Critical couplings of the well r²e^(−r) + e^(−3r), from Birman–Schwinger traces

In the continuum in three dimensions, H = −∇² − g v(r) (ħ = 1, mass ½), with v(r) = r²e^(−r) + e^(−3r). Bound states with ℓ = 0 appear at couplings g₁ < g₂ < …. Bound the first two from the sums Tₙ = Σⱼ gⱼ⁻ⁿ, then repeat for v multiplied by e^(−r) and for v multiplied by r.

Bounds are rounded outwards (lower ones down, upper ones up). Percentages come from the printed numbers.

At zero energy the reduced radial function obeys f″ = −g v f. Starting from f(∞) = 1, it is regular when the Jost function D(g) = f(0) vanishes. In f = Σ(−g)ⁿfₙ, with f₀ = 1, each fₙ₊₁ is v fₙ integrated twice from infinity. With D = Σ(−g)ⁿdₙ:

v f₀ = r²e^(−r) + e^(−3r)
f₁ = (6 + 4r + r²)e^(−r) + e^(−3r)/9
d₁ = 6 + 1/9 = 55/9 ≈ 6.111111
v f₁ = (6r² + 4r³ + r⁴)e^(−2r) + (6 + 4r + 10r²/9)e^(−4r) + e^(−6r)/9
f₂ = (57/8 + 21r/2 + 27r²/4 + 2r³ + r⁴/4)e^(−2r) + (101/192 + 23r/72 + 5r²/72)e^(−4r) + e^(−6r)/324
d₂ = 57/8 + 101/192 + 1/324 = 39679/5184 ≈ 7.654128
d₃ ≈ 4.082340, d₄ ≈ 1.206930, d₅ ≈ 0.2270304

Decimals are shown rounded, and later steps use unrounded values. D is the determinant Π(1 − g/gⱼ) of a positive kernel, so T₁ = d₁, T₂ = d₁T₁ − 2d₂, and so on by Newton's identities:

T₂ = 3025/81 − 39679/2592 = 57121/2592 ≈ 22.03742
T₃ = 3141655/23328 − 2182345/46656 + 2572357871113/210039480000 ≈ 100.1449
T₄ ≈ 611.99681 − 168.67726 + 24.94763 − 4.82772 ≈ 463.4395
T₅ ≈ 2149.332

Positivity means Tₙ^(−1/n) < g₁ < Tₙ₋₁/Tₙ. By Bonferroni's inequalities, the first zero of D cut off at order n is a lower bound for odd n and an upper one for even n. A validated node count gives 0.215547979 < g₁ < 0.215547980, and brackets give each printed bound's relative error, from the middle of that interval.

n | Tₙ^(−1/n) | Tₙ₋₁/Tₙ | zero at order n
1 | 0.163 (24%) | none | 0.163 (24%)
2 | 0.2130 (1.2%) | 0.278 (29%) | 0.230 (6.7%)
3 | 0.21533 (0.10%) | 0.2201 (2.1%) | 0.21480 (0.35%)
4 | 0.215527 (0.0097%) | 0.21610 (0.26%) | 0.215579 (0.014%)
5 | 0.2155456 (0.0011%) | 0.215621 (0.034%) | 0.21554710 (0.00041%)

Four traces also define a 2×2 Ritz problem, (T₁ − gT₂)(T₃ − gT₄) = (T₂ − gT₃)², or g² − 3.397720g + 0.6866636 = 0. Its roots G₁ ≈ 0.215802 and G₂ ≈ 3.1819 give g₁ ≤ 0.21581, 2.1 times closer than T₃/T₄, and g₂ ≤ 3.19. Taking G₂⁻⁴ ≈ 0.00976 out of T₄ raises that trace's bound from 0.2155270 to g₁ ≥ 0.2155281, which removes 5.2% of its error. Taking G₁⁻² ≈ 21.473 out of T₂ gives g₂ ≥ 1.33, which is 14% below the node count's g₂ ≈ 1.5441.

For v multiplied by e^(−r):
v f₀ = r²e^(−2r) + e^(−4r)
f₁ = (3/8 + r/2 + r²/4)e^(−2r) + e^(−4r)/16
d₁ = 3/8 + 1/16 = 7/16 = 0.4375
v f₁ = (3r²/8 + r³/2 + r⁴/4)e^(−4r) + (3/8 + r/2 + 5r²/16)e^(−6r) + e^(−8r)/16
f₂ = (57/2048 + 21r/256 + 27r²/256 + r³/16 + r⁴/64)e^(−4r) + (19/1152 + 17r/864 + 5r²/576)e^(−6r) + e^(−8r)/1024
d₂ = 57/2048 + 19/1152 + 1/1024 = 835/18432 ≈ 0.04530165
d₃ ≈ 0.002083076, d₄ ≈ 0.00005397161
T₂ = 49/256 − 835/9216 = 929/9216 ≈ 0.1008030
T₃ = 6503/147456 − 5845/294912 + 995205071/159252480000 ≈ 0.03053105
T₄ ≈ 0.013357333 − 0.004566540 + 0.000911346 − 0.000215886 ≈ 0.009486253
Then g² − 44.51169g + 132.6325 = 0, so 3.20427 ≤ g₁ ≤ 3.2115 and, from T₂, 16.1 ≤ g₂ ≤ 41.4.

For v multiplied by r:
v f₀ = r³e^(−r) + r e^(−3r)
f₁ = (24 + 18r + 6r² + r³)e^(−r) + (2/27 + r/9)e^(−3r)
d₁ = 24 + 2/27 = 650/27 ≈ 24.07407
v f₁ = (24r³ + 18r⁴ + 6r⁵ + r⁶)e^(−2r) + (24r + 18r² + 164r³/27 + 10r⁴/9)e^(−4r) + (2r/27 + r²/9)e^(−6r)
f₂ = (1683/16 + 171r + 1053r²/8 + 123r³/2 + 141r⁴/8 + 3r⁵ + r⁶/4)e^(−2r) + (3103/2304 + 101r/32 + 533r²/288 + 14r³/27 + 5r⁴/72)e^(−4r) + (7/5832 + r/243 + r²/324)e^(−6r)
d₂ = 1683/16 + 3103/2304 + 7/5832 = 19882079/186624 ≈ 106.5355
d₃ ≈ 193.8677, d₄ ≈ 191.7813
T₂ = 422500/729 − 19882079/93312 = 3799769/10368 ≈ 366.4901
T₃ ≈ 8822.909 − 2564.743 + 581.6030 ≈ 6839.769
T₄ ≈ 164661.1 − 39044.20 + 4667.184 − 767.1250 ≈ 129517.0
Then g² − 0.8933867g + 0.04434993 = 0, so 0.0527132 ≤ g₁ ≤ 0.052759 and, from T₂, 0.372 ≤ g₂ ≤ 0.841.

In these two cases node counts give g₁ ≈ 3.20488 and 0.0527162, and g₂ ≈ 19.279 and 0.42559, so g₂/g₁ goes from 7.16 to 6.02 and 8.07. Bargmann's 1/T₁ now falls short of g₁ by 29% and 21%, and T₂^(−1/2) by 1.7% and 0.91%.